Exactly solvable pieces for the mixed-spin (5/2, 1) Heisenberg model on the two-sublattice hyperoctagon lattice

Spins 5/2 (A sites) and 1 (B sites) sit on the infinite hyperoctagon lattice (the cubic three-coordinated net (10,3)-a). Its 3D cell has eight sites (A1 to A4, B1 to B4), and B3(0,0,−1) is B3 shifted by (0,0,−1) cells. Each cell's twelve bonds are equivalent, with J = 1: A1–B1, A1–B2, A1–B3, A2–B1, A2–B3(0,0,−1), A2–B4, A3–B2(1,0,0), A3–B3, A3–B4(0,−1,1), A4–B1, A4–B2(0,1,0), A4–B4(−1,0,0).
H = Σ J Sᵢ·Sⱼ counts each bond once, with ħ = 1. Bound the ground-state energy per site, e.

Decimal bounds are rounded outwards (lower ones down, upper ones up). Gaps and percentages come from the printed numbers.

Let c be the mean of ⟨S·S⟩ over the bonds. There are 3/2 bonds per site, so e = (3/2)c. An operator inequality on a small piece, averaged over its symmetry copies, constrains c in any state. Minimizing e under such constraints gives a lower bound. A piece's sites are numbered as listed, and a sum of spins shares its letter with its quantum number.

Single bonds allow −7/2 ≤ c ≤ 5/2 for spins 1 and 5/2, so e ≥ −21/4, with the optimum c = −7/2.

Stars.
(a) On the three-arm star {B1, A1, A2, A4}, K = S₂+S₃+S₄ and T = S₁+K give S₁·K = (1/2)T(T+1) − (1/2)K(K+1) − 1, with minimum −17/2 at (K, T) = (15/2, 13/2) (next −15/2 at (13/2, 11/2), then −13/2 at (11/2, 9/2)). Its three bonds give 3c ≥ −17/2, which the last optimum's −21/2 violates.
By (a), e = (1/2)(3c) ≥ −17/4, now at c = −17/6.

Trial states give upper bounds.
Put B1, B2, B3 and B4 down and A1, A2, A3 and A4 up in every cell. Then 12 of 12 bonds are antiparallel, so c = −5/2 and e ≤ −15/4 = −3.75.
On each antiparallel bond, with i up and j down, now apply exp(−2iθ SˣᵢSʸⱼ), and write s = sin θ, u = cos θ. These gates commute, and a partner of spin S shortens a site's mean spin by u^(2S). Summing 2S over a site's partners gives m = 6 (A1, A2, A3, A4) and 15 (B1, B2, B3, B4). With g = uᵐ⁻¹, a gated bond's ⟨S·S⟩ is multiplied by gᵢgⱼ + s(gᵢ + gⱼ):
  c = −(5/2)u¹⁹ − (5/2)su⁵ − (5/2)su¹⁴
At s = 0.1, c ≈ −2.74916 and e ≤ −4.1237.

Each row keeps the pieces above it, except in the last column. Gaps run from the exact fractions above to the −4.1237 of the gated state, relative to its magnitude.
pieces added | inequalities kept for these pieces (the strongest for each left side) | e ≥ | gap | e ≥ from these and single bonds
single bonds | 2 | −5.2500 | 27% | −5.2500
stars | 1 | −4.2500 | 3.1% | −4.2500

So −4.2500 ≤ e ≤ −4.1237.